Searching for the best lower bound from a fixed number of operators: one C–H σ bond and two empty orbitals of methylsodium with its C–H5 bond stretched to 1.45 Å

Methylsodium (CH₃Na, SMILES [Na]C), with its C–H5 bond stretched from 1.09 to 1.45 Å. Its heavy atoms lie in the xy plane. We keep 2 electrons in 4 atom-centred combinations of RHF/cc-pVDZ orbitals, and freeze the other 18. They are 1 = sp(C→H5), 2 = s(H5), 3 = pz(Na), 4 = p(Na).

Let a_p and b_p remove an up and a down electron from orbital p, and E_pq = a_p†a_q + b_p†b_q. Then H = Σ h_pq E_pq + ½ Σ (pq|rs) (E_pq E_rs − δ_qr E_ps) is defined by these rounded integrals, with h_pq = h_qp and (pq|rs) = (qp|rs) = (rs|pq). Any others are set to zero. That can drop small repulsion integrals, apart from their mean field, which we add to h. With that and the rounding, this H is only a model of the active space. Energies are in millihartree.
h11 = −677, h22 = −757, h33 = −220, h44 = −229, h12 = −242, h14 = −34, h24 = −34
(11|11) = 697, (11|22) = 400, (11|33) = 153, (11|44) = 152, (22|22) = 724, (22|33) = 131, (22|44) = 138, (33|33) = 171, (33|44) = 151, (44|44) = 172
(12|12) = 11, (34|34) = 10
(11|12) = −12, (11|24) = 6, (22|12) = 2, (22|14) = 4, (22|24) = 5

E₀ is the lowest energy of this finite-basis H for N↑ = 1 up and N↓ = 1 down electrons. Write u_p = a_p†a_p and d_p = b_p†b_p for the occupations. ⟨H⟩ is linear in the moments, the expectation values of normal-ordered products, which make up the reduced density matrices (RDMs). As H is real, we can take the state to be real, so that a product and its adjoint have the same moment. We also average every state over exchanging up and down, so that ⟨d1⟩ = ⟨u1⟩ and so on. Minimizing ⟨H⟩ over all values of the moments that meet a chosen set of necessary conditions is a semidefinite program, and gives a lower bound (the variational 2-RDM method, or bootstrap).

The N-representability conditions that we impose are:
- Sum rules: ⟨(N↑ − 1)X⟩ = ⟨(N↓ − 1)X⟩ = 0, where X is 1, a_p†a_q or b_p†b_q.
- Box bounds: a product of occupations has a moment between 0 and 1, and any other moment is within ±0.5.
- ⟨A†A⟩ ≥ 0 for each single operator A that is a product of one or two creators or annihilators.
- The square O†O has ⟨O†O⟩ ≥ 0 for every real combination O of the operators in a chosen basis, so that their moment matrix ⟨A†B⟩ is positive semidefinite. It has a block for each way of changing N↑ and N↓, up to exchanging them: a†a (with b†b and 1), a†b, aa, ba, a†a†, a†b†, a and a†. Complete blocks give the P (pair), Q (hole pair) and G (particle–hole) conditions. With only two electrons, P alone would already be exact.

This H is small enough to diagonalize, so we do that first. To make a trial state, we take the main kets of the exact lowest state, and optimize and round their amplitudes. This trial state, which we don't normalize, gives an upper bound. In its kets, pq creates the singlet pair a_p†b_q† + a_q†b_p†, and pp creates a_p†b_p†.
ψ = 100|12⟩ + 79|22⟩ + 69|11⟩ + 16|24⟩ + 14|14⟩ + 2|44⟩
Its energy is U ≈ −1396.914, and its correlation energy, counted from the determinant of its most occupied natural orbitals, is 22. The orbitals hold 0.94, 1.03, 0.00 and 0.03 electrons. By the gap we mean U minus the lower bound, and by a gain or loss a rise or fall of the lower bound. We also solve with complete blocks beforehand, and use that bound and E₀ to judge our progress and decide when to stop.

We start with an empty basis. The bound is then −1764.

We may add 15 operators, and want the smallest gap. We first choose them greedily. At each step we look for single operators or small groups that would rule out the current minimizer, and shortlist them, mainly by cheap estimates that use ψ. We try each candidate by solving again, and keep the one that raises the bound most per operator. Those that we show or work through are picked afterwards: the winner, and a sample that favours large gains and violations. Choices are made before rounding, and ties or very near ties are broken arbitrarily. Gains, losses and computed bounds follow from the rounded gaps, so a very small gain or loss shows as zero. Moments, matrix entries, weights and other diagnostics are each rounded from unrounded values, so they can disagree in the last digits, or show as zero when small. Numbers are computed in floating point unless they are called proved. Proved bounds are rounded outwards, and the windows between them come from the printed numbers, as do percentages. By the minimizer we mean the optimal moments, taken near their analytic centre if they aren't unique.

The dual solution is a certificate: it writes ⟨H⟩ as the bound plus nonnegative terms, such as weighted squares. A term's slack is its value in ψ, so the slacks add up to the gap and show where the bound, or ψ, falls short. In a tight certificate, an operator's square can therefore have a large weight only if the operator nearly annihilates ψ. A certificate's split into squares isn't unique, so squares that we quote in different places can come from different splits.

Step 1. The gap is 367. We try 22 candidates, and show 11.
Terms with most slack, taking at most one from each block: 136(0.5 − ⟨a1†a4⟩) has 57; 116(0.5 − ⟨a2†a4⟩) has 48; 968(0.5 − ⟨a1†a2⟩) has 28.
(a) The minimizer has ⟨a1†a4⟩ = 0.5 (0.08 in ψ; coefficient −136 in ⟨H⟩, counting every term with this moment), ⟨u1⟩ = 0.5, ⟨u4⟩ = 0 and ⟨u1u4⟩ = 0. For O = b1†b4 − 0.6 d1,
⟨O†O⟩ = [⟨u4⟩ − ⟨u1u4⟩] + 0.36⟨u1⟩ − 1.2⟨a1†a4⟩ = 0.00 + 0.18 − 0.60 = −0.42, against 0.085 in ψ.
Adding d1 and b1†b4 would constrain ⟨a1†a4⟩, whose box-bound term has slack 57. They gain 62.
(b) The minimizer has ⟨a2†a4⟩ = 0.5 (0.08 in ψ; coefficient −136 in ⟨H⟩), ⟨u2⟩ = 0.5 and ⟨a1†a2⟩ = 0.5. For O = a4 − 0.4 a1 − 0.4 a2,
⟨O†O⟩ = ⟨u4⟩ + 0.16⟨u1⟩ + 0.16⟨u2⟩ − 0.8⟨a1†a4⟩ − 0.8⟨a2†a4⟩ + 0.32⟨a1†a2⟩ = 0.00 + 0.08 + 0.08 − 0.40 − 0.40 + 0.16 = −0.48, against 0.19 in ψ.
Adding a1, a2 and a4 would constrain ⟨a1†a4⟩, ⟨a2†a4⟩ and ⟨a1†a2⟩, whose box-bound terms have slack 57 + 48 + 28 = 133. They gain 117.
Gains from other candidates: a4†a2 and u4 → 53; b4†b1 and d4 → 62; b4†b2 and d4 → 53; a1†b2 and a1†b4 → 14; a2†b1 and a2†b2 → 8; a2†b1 and a2†b4 → 16; b1a1 and b1a2 → 23; a1 and a4 → 62; a1†, a2† and a4† → 114.
We keep a1, a2 and a4. The operator a2 − 1.1 a1 takes an electron from the antibonding combination of s(H5) and sp(C→H5), φ2 − 1.1φ1 (where φ_p is orbital p), which holds only 0.02 up electrons. So its square averages to only 0.048 in ψ, against 0.52 for a2 alone. The new certificate has a2 in the square of a2 − 0.99 a1 − 0.12 a4, with weight 487, and its cross terms with a2 supply all of the coefficient −968 of ⟨a1†a2⟩ in ⟨H⟩.

Step 2. The gap is 250.2. We try 22 candidates, and show 9.
Terms with most slack: 125⟨u2d2⟩ has 24; the square of b2a2 with weight 125 has 24; 163⟨u1d1⟩ has 24.
(a) The minimizer has ⟨a1†b1†b2a2⟩ = −0.5 (0.17 in ψ; coefficient 22 in ⟨H⟩), ⟨d1a1†a2⟩ = 0.5 (0.22 in ψ; coefficient −48 in ⟨H⟩), ⟨u1⟩ = 0.49, ⟨u2⟩ = 0.5, ⟨u1u2⟩ = 0 and ⟨a1†a2⟩ = 0.49. For O = u1 − a1†a2 − b2†b1,
⟨O†O⟩ = ⟨u1⟩ + [⟨u2⟩ − ⟨u1u2⟩] + [⟨u1⟩ − ⟨u1u2⟩] − 2⟨a1†a2⟩ − 2⟨d1a1†a2⟩ + 2⟨a1†b1†b2a2⟩ = 0.49 + 0.50 + 0.49 − 0.98 − 1.00 − 1.00 = −1.50, against 0.42 in ψ.
Adding u1, a1†a2 and b2†b1 would constrain ⟨a1†b1†b2a2⟩ and ⟨d1a1†a2⟩, whose box-bound terms have slack 15 + 14 = 29. They gain 22.3.
(b) The minimizer has ⟨u1d1⟩ = 0 (0.15 in ψ) and ⟨u1d2⟩ = 0.49. For O = b1a1 − 0.6 b2a1,
⟨O†O⟩ = ⟨u1d1⟩ + 0.36⟨u1d2⟩ − 1.2⟨d1a1†a2⟩ = 0.00 + 0.18 − 0.60 = −0.42, against 0.003 in ψ.
Adding b1a1 and b2a1 would constrain ⟨d1a1†a2⟩, whose box-bound term has slack 14. They gain 23.2.
(c) For O = a2†b1 + 0.6 a1†b1,
⟨O†O⟩ = [⟨u1⟩ − ⟨u1d2⟩] + 0.36[⟨u1⟩ − ⟨u1d1⟩] − 1.2⟨d1a1†a2⟩ = 0.00 + 0.18 − 0.60 = −0.42, against 0.011 in ψ.
Adding a1†b1 and a2†b1 would constrain ⟨d1a1†a2⟩, whose box-bound term has slack 14. They gain 22.4.
Gains from other candidates: a2†b1 and a2†b2 → 7.9; b3a3 and b4a4 → 10.0; b4a3 and b3a4 → 10.0; a1†b1† and a2†b2† → 10.9; a1†b2†, a2†b1† and a2†b2† → 7.9; a1†b2† and a2†b2† → 7.8.
We keep b1a1 and b2a1. The operator b2a1 − 1.1 b1a1 takes an electron from the antibonding combination of s(H5) and sp(C→H5), φ2 − 1.1φ1, which holds only 0.02 down electrons. So its square averages to only 0.018 in ψ, against 0.31 for b2a1 alone. The new certificate has b2a1 in the square of b1a1 − 0.06 b2a1, with weight 373, and its cross terms with b2a1 supply all of the coefficient −48 of ⟨d1a1†a2⟩ in ⟨H⟩.

Step 3. The gap is 227.0. We try 22 candidates, and show 11.
Slack in each block or other part of the certificate, leaving out any that rounds to zero: box bounds 134, single operators 25, ba 46, a 22.
(a) The minimizer has ⟨d2a1†a2⟩ = −0.5 (0.25 in ψ; coefficient 8 in ⟨H⟩), ⟨a1†b2†b1a2⟩ = −0.5 (0.31 in ψ; coefficient 22 in ⟨H⟩), ⟨u1⟩ = 0.49, ⟨u2⟩ = 0.50, ⟨u1d2⟩ = 0.49, ⟨u2d2⟩ = 0 and ⟨a1†a2⟩ = 0.49. For O = a2†b2† + 0.7 a1†b2† + 0.7 a2†b1†,
⟨O†O⟩ = [1 − 2⟨u2⟩ + ⟨u2d2⟩] + 0.98[1 − ⟨u1⟩ − ⟨u2⟩ + ⟨u1d2⟩] + 2.8[⟨d2a1†a2⟩ − ⟨a1†a2⟩] + 0.98⟨a1†b2†b1a2⟩ = 0.00 + 0.49 − 2.77 − 0.49 = −2.77, against 0.16 in ψ.
Adding a1†b2†, a2†b1† and a2†b2† would constrain ⟨a1†b2†b1a2⟩ and ⟨d2a1†a2⟩, whose box-bound terms have slack 18 + 6 = 24. They gain 8.0. The new minimizer satisfies this square mainly by moving ⟨d2a1†a2⟩ from −0.5 to 0.49.
(b) The minimizer has ⟨d1a1†a2⟩ = 0.03 (0.22 in ψ; coefficient −48 in ⟨H⟩) and ⟨u1d1⟩ = 0.00. For O = a1†b2 − 0.6 a1†b1,
⟨O†O⟩ = [⟨u2⟩ − ⟨u1d2⟩] + 0.36[⟨u1⟩ − ⟨u1d1⟩] − 1.2[⟨a1†a2⟩ − ⟨d1a1†a2⟩] = 0.01 + 0.18 − 0.55 = −0.36, against 0.013 in ψ.
Adding a1†b1 and a1†b2 gains 112.9.
(c) The minimizer has ⟨a1†b1†b2a2⟩ = −0.5 (0.17 in ψ; coefficient 22 in ⟨H⟩). For O = b1a1 + b2a2,
⟨O†O⟩ = ⟨u1d1⟩ + ⟨u2d2⟩ + 2⟨a1†b1†b2a2⟩ = 0.00 + 0.00 − 1.00 = −1.00, against 0.69 in ψ.
Adding b2a2 would constrain ⟨a1†b1†b2a2⟩ and ⟨d2a1†a2⟩, whose box-bound terms have slack 15 + 6 = 21. It gains 15.0.
Gains from other candidates: a3†a4 and b4†b3 → 10.0; a4†a3 and b3†b4 → 10.0; a4†a3 and b4†b3 → 10.0; a1†b2 and a2†b1 → 10.9; b1a2 → 1.0; a1†b1† and a1†b2† → 55.9; a1†b1†, a1†b2† and a2†b1† → 77.1; a1†b1† and a2†b1† → 55.9.
We keep a1†b1 and a1†b2. The operator a1†b1 − a1†b2 takes an electron from the antibonding combination of sp(C→H5) and s(H5), φ1 − φ2, which holds only 0.02 down electrons. So its square averages to only 0.014 in ψ, against 0.32 for a1†b1 alone. The new certificate has a1†b1 in the square of a1†b2 − 0.8 a1†b1, with weight 618, and its cross terms with a1†b1 supply all of the coefficient −968 of ⟨a1†a2⟩ in ⟨H⟩.

Step 4. The gap is 114.1. We try 22 candidates, and show 10.
(a) The minimizer has ⟨d2a1†a2⟩ = −0.5 (0.25 in ψ; coefficient 8 in ⟨H⟩), ⟨u1⟩ = 0.46, ⟨u2⟩ = 0.51, ⟨u1d2⟩ = 0.31, ⟨u2d2⟩ = 0.17 and ⟨a1†a2⟩ = 0.46. For O = a2†b1 − 0.9 a2†b2,
⟨O†O⟩ = [⟨u1⟩ − ⟨u1d2⟩] + 0.81[⟨u2⟩ − ⟨u2d2⟩] − 1.8[⟨a1†a2⟩ − ⟨d2a1†a2⟩] = 0.15 + 0.28 − 1.73 = −1.30, against 0.01 in ψ.
Adding a2†b1 and a2†b2 would constrain ⟨a1†b2†b1a2⟩, ⟨a1†b1†b2a2⟩ and ⟨d2a1†a2⟩, whose box-bound terms have slack 18 + 15 + 6 = 39. They gain 38.7, and separately they gain 14.8 and 5.8.
(b) The minimizer has ⟨d1a2†a4⟩ = −0.5 (0.04 in ψ; coefficient 24 in ⟨H⟩) and ⟨u1d4⟩ = 0. For O = b4a1 + 0.7 b2a1,
⟨O†O⟩ = ⟨u1d4⟩ + 0.49⟨u1d2⟩ + 1.4⟨d1a2†a4⟩ = 0.00 + 0.15 − 0.70 = −0.55, against 0.22 in ψ.
Adding b4a1 would constrain ⟨d1a2†a4⟩, whose box-bound term has slack 2. It gains 9.4.
Gains from other candidates: a4†a3 and b4†b3 → 10.0; a1†b4 → 10.7; a2†b1 → 14.8; a2†b2 → 5.8; b1a2 → 17.9; b2a2 → 9.7; a1†b2†, a2†b1† and a2†b2† → 11.1; a2†b1† and a2†b2† → 5.9.
We keep a2†b1 and a2†b2. The operator a2†b2 − 1.1 a2†b1 takes an electron from the antibonding combination of s(H5) and sp(C→H5), φ2 − 1.1φ1, which holds only 0.02 down electrons. So its square averages to only 0.018 in ψ, against 0.32 for a2†b2 alone. The new certificate has a2†b2 in the square of a1†b1 + 0.89 a2†b1 − 0.53 a1†b2 − 0.04 a2†b2, with weight 313, and its cross terms with a2†b2 supply all of the coefficient 22 of ⟨a1†b2†b1a2⟩ in ⟨H⟩.

In tables, O combines the new operators, and perhaps some already in the basis, so that its square has a negative average at the minimizer.

Steps 5 to 9, showing only what we keep:
step | gap | add | O | ⟨O†O⟩ | in ψ | gain
5 | 75.4 | a2†b4 | a2†b4 − 0.9 a2†b1 | −1.0 | 0.08 | 19.5
6 | 55.9 | a1†b4 | a1†b4 − 0.9 a1†b2 | −0.92 | 0.10 | 13.0
7 | 42.9 | a2†a3, a4†a3 | a2†a3 + a4†a3 | −1.0 | 0 | 12.0
8 | 30.9 | b4†b3 | a4†a3 + b4†b3 | −1.0 | 0 | 10.0
9 | 20.87 | a3†a4 | a3†a4 + b4†b3 | −1.0 | 0.01 | 10.00

With 15 operators added, the bound is −1407.78 and the gap is 10.87.

Later choices can make earlier ones redundant, so we next try swaps. We take out each of the added operators in turn, try up to 20 likely others in its place, and list the best of them. For up to seven rounds we make the best swap, unless it gains very little. After the first round, a table may show only the best swap and a random sample of the others.

Swap 1. The gap is 10.87.
Terms with most slack: 8.0(0.5 + ⟨u2a1†a4⟩) has 4.0; 8.0(0.5 − ⟨u3a1†a4⟩) has 4.0.
The off-diagonal moments that lower the minimizer's energy most, relative to ψ, are ⟨u2a1†a4⟩ = −0.5 (0.00 in ψ; coefficient 16 in ⟨H⟩), ⟨a2†a4⟩ = 0.113 (0.084 in ψ; coefficient −136 in ⟨H⟩) and ⟨a1†a4⟩ = 0.107 (0.081 in ψ; coefficient −136 in ⟨H⟩).
take out | gap without it | put in | gap then
a2†a3 | 22.87 | b2†b3 | 10.87
a3†a4 | 20.87 | b3†b4 | 10.87
a4†a3 | 32.9 | b2†b3 | 20.87
b4†b3 | 30.9 | b3†b4 | 11.39
a1†b1 | 60.8 | b2a2 | 26.18
a1†b2 | 167.6 | b2a2 | 26.03
a1†b4 | 23.91 | b4a1 | 12.38
a2†b1 | 53.2 | b1a2 | 35.2
a2†b2 | 44.9 | b1a2 | 26.98
a2†b4 | 32.9 | a4†b2 | 18.67
b1a1 | 28.90 | a4†b2 | 9.01
b2a1 | 28.90 | a4†b2 | 9.01
a1 | 61.2 | a4†b2 | 8.12
a2 | 48.6 | a4†b2 | 8.25
a4 | 104.1 | a4†b2 | 8.25
Without a1, the minimizer has ⟨d2a1†a4⟩ = 0.49 (0.05 in ψ; coefficient 16 in ⟨H⟩), ⟨u2⟩ = 0.52, ⟨u1d2⟩ = 0.32 and ⟨u2d4⟩ = 0.01. For O = a1†b2 + 0.7 a4†b2,
⟨O†O⟩ = [⟨u2⟩ − ⟨u1d2⟩] + 0.49[⟨u2⟩ − ⟨u2d4⟩] − 1.4⟨d2a1†a4⟩ = 0.20 + 0.25 − 0.69 = −0.24, against 0.38 in ψ.
We swap a1 for a4†b2.

Swap 2. The gap is 8.12.
Slack by part: box bounds 8.0, a†b 0.1.
Terms with most slack: 8.0(0.5 + ⟨u2a1†a4⟩) has 4.0; 8.0(0.5 − ⟨u3a1†a4⟩) has 4.0.
Off the diagonal, the energy is lowered most by ⟨u2a1†a4⟩ = −0.5 (0.00 in ψ; coefficient 16 in ⟨H⟩) and ⟨a2†a4⟩ = 0.0872 (0.0845 in ψ; coefficient −136 in ⟨H⟩).
take out | gap without it | put in | gap then
a4†a3 | 30.1 | b2†b3 | 18.12
a1†b2 | 223.8 | b2a2 | 75.9
a2†b1 | 102.1 | b1a4 | 43.2
a2†b4 | 73.5 | b4a1 | 15.38
a4†b2 | 61.2 | b4a1 | 9.27
a2 | 8.25 | a1†a3 | 0.277
Without a2, the minimizer has ⟨u3a1†a4⟩ = 0.5 (0.00 in ψ; coefficient 0 in ⟨H⟩), ⟨u3⟩ = 0.00, ⟨u1u3⟩ = 0 and ⟨u3u4⟩ = 0. For O = a1†a3 + a4†a3,
⟨O†O⟩ = [⟨u3⟩ − ⟨u1u3⟩] + [⟨u3⟩ − ⟨u3u4⟩] − 2⟨u3a1†a4⟩ = 0.00 + 0.00 − 1.00 = −1.00, against 0 in ψ.
We swap a2 for a1†a3.

Swap 3. The gap is 0.277.
Slack by part: box bounds 0.009, single operators 0.009, a†a 0.056, a†b 0.200, ba 0.003.
Terms with most slack: the square of a2†b1 − 0.86 a2†b2 − 0.4 a1†b1 + 0.36 a1†b2 + … with weight 255 has 0.12; the square of b4†b3 + 0.39 a3†a4 + 0.39 a4†a3 with weight 25 has 0.06.
take out | gap without it | put in | gap then
a1†a3 | 8.25 | b1†b3 | 0.277
a3†a4 | 10.21 | b3†b4 | 0.277
a1†b2 | 262.1 | b2a2 | 114.2
a2†b2 | 84.5 | a4†b1 | 33.1
b1a1 | 1.202 | b2a2 | 0.721
a4 | 0.277 | a4†b1 | 0.071
Without a4, the minimizer has ⟨d1a2†a4⟩ = 0.067 (0.044 in ψ; coefficient 24 in ⟨H⟩) and ⟨d2a2†a4⟩ = 0.055 (0.040 in ψ; coefficient 20 in ⟨H⟩). For A = a2†b1, B = a2†b2, C = a4†b1 and D = a4†b2,
⟨A†A⟩ = ⟨u1⟩ − ⟨u1d2⟩ = 0.154
⟨A†B⟩ = ⟨a1†a2⟩ − ⟨d2a1†a2⟩ = 0.223, ⟨B†B⟩ = ⟨u2⟩ − ⟨u2d2⟩ = 0.322
⟨A†C⟩ = −⟨d1a2†a4⟩ = −0.067, ⟨B†C⟩ = −⟨a1†b2†b4a2⟩ = −0.043, ⟨C†C⟩ = ⟨u1⟩ − ⟨u1d4⟩ = 0.461
⟨A†D⟩ = −⟨a1†b4†b2a2⟩ = −0.037, ⟨B†D⟩ = −⟨d2a2†a4⟩ = −0.055, ⟨C†D⟩ = ⟨a1†a2⟩ − ⟨d4a1†a2⟩ = 0.463, ⟨D†D⟩ = ⟨u2⟩ − ⟨u2d4⟩ = 0.510
So O = A − 0.7B + 0.6C − 0.5D has ⟨O†O⟩ = −0.031, against 0.012 in ψ.
We swap a4 for a4†b1.

Swap 4. The gap is 0.071.
Terms with most slack: the square of a1†b2 − 0.46 a1†b1 + 0.25 a2†b2 + 0.17 a2†b4 + … with weight 546 has 0.041; the square of b4†b3 + 0.07 a3†a4 + 0.07 a4†a3 with weight 138 has 0.010.
take out | gap without it | put in | gap then
a1†a3 | 8.07 | b1†b3 | 0.071
a2†a3 | 12.07 | b2†b3 | 0.071
a3†a4 | 10.06 | b3†b4 | 0.071
a4†a3 | 30.1 | b2†b3 | 18.07
b4†b3 | 20.06 | b3†b4 | 0.365
a1†b1 | 26.88 | b1a2 | 14.91
a1†b2 | 186.7 | b2a2 | 47.0
a1†b4 | 9.09 | b4a2 | 3.04
a2†b1 | 61.3 | b4a1 | 30.9
a2†b2 | 33.1 | b1a2 | 15.19
a2†b4 | 9.76 | b1a4 | 3.76
a4†b1 | 0.277 | b4a1 | 0.105
a4†b2 | 3.45 | b2a2 | 0.278
b1a1 | 0.735 | b2a2 | 0.075
b2a1 | 0.735 | b1a2 | 0.071
These swaps would gain very little, if anything, so we stop.

A greedy search favours the blocks that it has already opened. So for each block that lacks more than 4 operators at the start, we also try filling it first, and using the others only once it stops gaining. In both stages we undo any last steps that gain little per operator. These are the operators picked, with the gap after each:
Block a†a first: u1 and a1†a4 → 305; a1†a2 → 278.8; a2†a4 → 238.3; d1 → 206.8; d2 → 179.4; a2†a1 → 78.9; b2†b1 → 42.6; u2 → 24.17; a3†a4, a4†a3 and b4†b3 → 4.17; b1†b2 → 3.57; the constant → 2.767; a4†a2 → 2.431.
Block a†b first: a1†b1, a2†b1, a2†b2 and a2†b4 → 309; a1†b2 → 160.1; a4†b2 → 55.0; a1†b4 → 41.0; a3†b3 and a4†b4 → 31.0; a3†b4 and a4†b3 → 21.05; a2a1 and a4a1 → 9.05; a4a2 → 1.050; a4†b1 → 0.748.
Block aa first: a2a1, a4a1 and a4a2 → 347; a1, a2 and a4 → 230.2; b1a1 and b2a1 → 207.0; a1†b1 and a1†b2 → 94.1; a2†b1 and a2†b2 → 55.4; a2†b4 → 35.9; a1†b4 → 22.87; a4†b2 → 20.10.
Block ba first: b1a1 and b2a1 → 344; b2a2 → 329; b2a4 and b4a4 → 309; b3a3 → 299.0; b3a2, b4a3 and b3a4 → 277.0; b4a1 → 223.7; b3a1 → 160.9; b4a2 → 37.9; b1a2 → 20.01; a2†a3 and a4†a3 → 8.01.
Block a†a† first: a1†a2†, a1†a4† and a2†a4† → 328; a1†a3†, a2†a3† and a3†a4† → 233.6; b1a1 and b2a1 → 210.3; a1†b1 and a1†b2 → 107.1; a2†b1 and a2†b2 → 68.3; a2†b4 → 46.2; a4†b2 → 33.7; a1†b4 → 20.17.
Block a†b† first: a1†b2†, a2†b2† and a4†b2† → 341; a1†b4† → 329; a1†b1† → 318; a2†b1† → 318; a2†b4† and a4†b1† → 318; a1†b3† and a2†b3† → 222.6; a4†b3† → 204.4; a4†b4† → 145.9; u1 and a1†a2 → 132.4; d1 → 113.4.
We also try a beam search, with a tighter shortlist. It extends each basis by only its most promising candidates, and keeps the best four such bases of each size, counting those with equal gaps as one. It picks these, with the gap after each: u1 and a1†a4 → 305; a1†a2 → 278.8; a2†a4 → 238.3; d2 → 212.8; a2†a1 → 120.9; u2 → 82.9; b1†b2 → 38.8; d1 → 23.70; a3†a4, a4†a3 and b4†b3 → 3.70; a1†b1, a1†b2 and a2†b1 → 0.887.

We can also work downwards, by completing blocks and then repeatedly dropping the new operators that the certificate needs least, until few enough are left:
blocks completed | new operators | gap with them all | left after pruning | gap
a†a | 33 | 2.233 | 1, u1, a1†a2, a2†a1, u2, a2†a4, a4†a3, d1, b1†b2, b1†b4, b2†b1, d2, b2†b4, b3†b4, b4†b2 | 12.43
all | 101 | 0.005 | a2†b1, a2†b4, b1a1, b2a1, b3a1, b4a1, b1a2, b2a2, b3a2, b4a2, b1a3, b2a3, b3a3, b1a4, b2a4 | 99.7
We also try completing block a†b, block ba or block a†b†, but even that doesn't beat the greedy choice, so we don't prune them.

The best choice that we kept is a1†a3, a2†a3, a3†a4, a4†a3, b4†b3, a1†b1, a1†b2, a1†b4, a2†b1, a2†b2, a2†b4, a4†b1, a4†b2, b1a1 and b2a1, with a gap of 0.071 against the greedy 10.87. It has 12 operators in common with the greedy choice.

Completing every block, which gives all of P, Q and G, would leave a gap of 0.005. Adding the T1 and T2 conditions as well, ⟨O†O + OO†⟩ ≥ 0 for every cubic O, would leave 0.005.

For a proof in whole numbers, we take the conditions that we chose, and leave out operators or split blocks wherever that loses little. We then search for whole numbers near their sum-of-squares certificate for 20⟨H⟩, by lattice reduction and simulated annealing. Each Gram matrix Z below is given by its lower triangle. It is positive semidefinite, since in Gaussian elimination every pivot is positive, and so Σ Z_AB ⟨A†B⟩ ≥ 0.

b4†b3: 2193
a4†a3: 200 474
a2†a3: 0 240 397
a1†a3: 0 160 0 279
a3†a4: 200 22 14 0 21
Pivots: 2193, 456, 271, 197, 2.2

a2†b4: 18160
a1†b2: 335 11999
a2†b2: −964 4186 6192
a2†b1: −1328 −220 −4266 4328
a1†b4: 22 −396 178 130 3748
a1†b1: 394 −5392 −220 −1337 −32 3211
a4†b2: 0 1168 764 −335 0 −394 141
a4†b1: 0 −130 −178 156 0 32 −22 9
Pivots: 18160, 11993, 4667, 325, 3180, 0.18, 0.06, 0.03

b1a1: 10463
b2a1: −7209 4967
Pivots: 10463, 0.004

Sum rules: (N↑ − 1)(−27940 − 539 u1 + 320 a1†a4 − 1191 u2 + 480 a2†a4 − 4390 u3 − 4552 u4 + 6688 d1 + 20672 d2 − 15629 d3 + 3149 d4)
Subtract the averages of all these from 20⟨H⟩. For example, these coefficients of 20⟨H⟩ split as follows:
⟨a1†a2⟩: −19360 = −19360 (a†b)
⟨a1†a4⟩: −2720 = −2720 (a†b)
⟨a2†a4⟩: −2720 = −2720 (a†b)
⟨d1a1†a2⟩: −960 = 13458 (a†b) − 14418 (ba)
⟨d1a2†a4⟩: 480 = 480 (a†b)
⟨a1†b2†b1a2⟩: 440 = 440 (a†b)
⟨a1†b1†b2a2⟩: 440 = 440 (a†b)
⟨d2a1†a2⟩: 160 = 160 (a†b)
The remainder is −27940 + 168⟨u3⟩ + 17290⟨u1u2⟩ + 11328⟨u1u3⟩ + 11171⟨u1u4⟩ + 15061⟨u1d3⟩ + 11218⟨u2u3⟩ + 11263⟨u2u4⟩ + 197⟨u2d3⟩ + 17270⟨u3u4⟩ + 19049⟨u3d3⟩ + 18520⟨u3d4⟩ + 291⟨u4d4⟩, which by the box bounds is at least −27940.
So E₀ ≥ −27940/20. The computed bound was −1396.985, so this shorter proof gives up 0.015.

With the trial state, we have proved −1397.000 ≤ E₀ ≤ −1396.913, a window of 0.087, or 0.40% of ψ's correlation energy. Our earlier diagonalization gave E₀ ≈ −1396.919, so the lower bound is off by 0.081 and the upper by 0.006.